Grand potential of free fermions on the bow-tie lattice with two types of bond at T = 1

The infinite bow-tie lattice has sites A and B in each cell (r₁,r₂). With a bare letter meaning cell 0, the bonds of type 1 are the translates of A–B, A–B(−1,0), A–B(0,−1) and A–B(−1,−1); those of type 2 are the translates of A–A(1,0). Spinless fermions hop with the one-particle matrix h, whose elements are −2 on type 1 and −1 on type 2, at zero chemical potential. With Boltzmann's constant 1, bound W = −T ln 2 − Ω, where Ω is the grand potential per site.

Bounds are rounded outwards (lower ones down, upper ones up), and the gaps between them come from the printed numbers. The factor by which the site weights grow is rounded up to a multiple of 1/2.

Over h's eigenvalues ε, Ω = ⟨ε⟩/2 − T⟨ln 2cosh(ε/2T)⟩. So W is the mean of g(x) = ln cosh((1/2)√x) over the spectrum of x = h². As a sum of T ln(1 + x/ν²) over Matsubara frequencies ν, g has derivatives of alternating sign. The absolute entries of h map the site weights (7, 6) to (62, 56), at most 19/2 times as much, so x ≤ 361/4.

Summing the squares in a row of hᵏ gives the diagonal of h²ᵏ.
At A, h²: 4×2² + 2×1² = 18; h⁴: 18² + 4×8² + 4×4² + 8×2² + 2×1² = 678; h⁶: 4×76² + 2×35² + 32² + 4×26² + 4×24² + 8×16² + 8×8² + 4×2² + 2×1² = 34164.
At B, h²: 4×2² = 16; h⁴: 16² + 4×8² + 4×4² + 8×2² = 608; h⁶: 4×76² + 4×26² + 4×24² + 3×16² + 12×8² + 4×4² + 4×2² = 29728; h⁸: 608² + 2×408² + 2×400² + 4×268² + 4×198² + 4×150² + 2×112² + 2×96² + 4×72² + 8×64² + 4×50² + 4×48² + 8×16² + 2×8² + 4×4² + 4×2² = 1675200.

For k = 0, 1, …, the moments mₖ = ⟨xᵏ⟩ begin 1, 17, 643, 31946, 1830435, 114565822, 7603580110, 525372710964. The means of (361/4 − x)xᵏ begin 293/4, 3565/4, 104339/4, 2105383/2, 202523747/4, 5471970651/2.

A Gauss, Radau or Lobatto rule replaces the spectrum by a few weighted nodes with the same moments up to order K, fixing none, one or both ends of x's range as nodes. The others are the roots of a polynomial that is orthogonal under the weight which vanishes at those ends. The rule integrates a Hermite interpolant of g, whose remainder has one sign, so rules with a node at 0 give lower bounds and the others upper bounds.
K = 1: Lobatto gives (293/361) g(0) + (68/361) g(361/4), so W ≥ 0.764.
   Gauss gives g(17), so W ≤ 1.385.
K = 2: Radau gives (354/643) g(0) + (289/643) g(643/17), so W ≥ 1.071.
   Radau gives 0.9381 g(3565/293) + 0.06189 g(361/4) ≈ 1.0141 + 0.2511, so W ≤ 1.266.
K = 3: Lobatto gives 0.4742 g(0) + 0.4994 g(29.27) + 0.02643 g(361/4) ≈ 0 + 1.007 + 0.107, so W ≥ 1.114.
   Gauss, from the roots of 118x² − 7005x + 43211, gives 0.7795 g(6.992) + 0.22053 g(52.372) ≈ 0.5438 + 0.6453, so W ≤ 1.190.
K = 4: Radau, from the roots of 129633x² − 10576117x + 156422789, gives 0.3835 g(0) + 0.49881 g(19.406) + 0.11772 g(62.179) ≈ 0 + 0.7590 + 0.3826, so W ≥ 1.141.
   Radau, from the roots of x² − 48.247x + 230.92, gives 0.7070 g(5.388) + 0.2796 g(42.86) + 0.01336 g(361/4) ≈ 0.397 + 0.722 + 0.054, so W ≤ 1.173.

Gaps are relative to the last row's midpoint, W ≈ 1.16, and some odd K are skipped.
K | W ≥ | W ≤ | gap/W
5 | 1.148 | 1.163 | 1.3%
6 | 1.1538 | 1.1598 | 0.52%
7 | 1.1549 | 1.1576 | 0.23%
8 | 1.1558 | 1.1571 | 0.11%
10 | 1.15624 | 1.15651 | 0.023%
12 | 1.156325 | 1.156382 | 0.0049%
14 | 1.156342 | 1.156355 | 0.0011%
16 | 1.1563463 | 1.1563492 | 0.00025%
18 | 1.15634723 | 1.15634788 | 5.6×10⁻⁵%
These rules and 20 exact moments took 0.2 s. The high-temperature series begins 17/8 − 643/192 + 15973/1440 − 2074493/43008 ≈ −38.37, with growing terms. Over a range of T, K = 8 gives:
T | W ≥ | W ≤
4 | 0.487505 | 0.487506
2 | 0.818220 | 0.818228
1 | 1.1558 | 1.1571
1/2 | 1.396 | 1.413
1/4 | 1.529 | 1.574

The derivatives of ½√x tanh(√x/2T) and of √x alternate too. At K = 18, the first gives the energy −1.5911875 ≤ ⟨H − μN⟩ ≤ −1.5911793 per site, hence for the entropy s = (⟨H − μN⟩ − Ω)/T, 0.2583069 ≤ s ≤ 0.2583158. The second gives −1.720 ≤ Ω ≤ −1.696 at T = 0.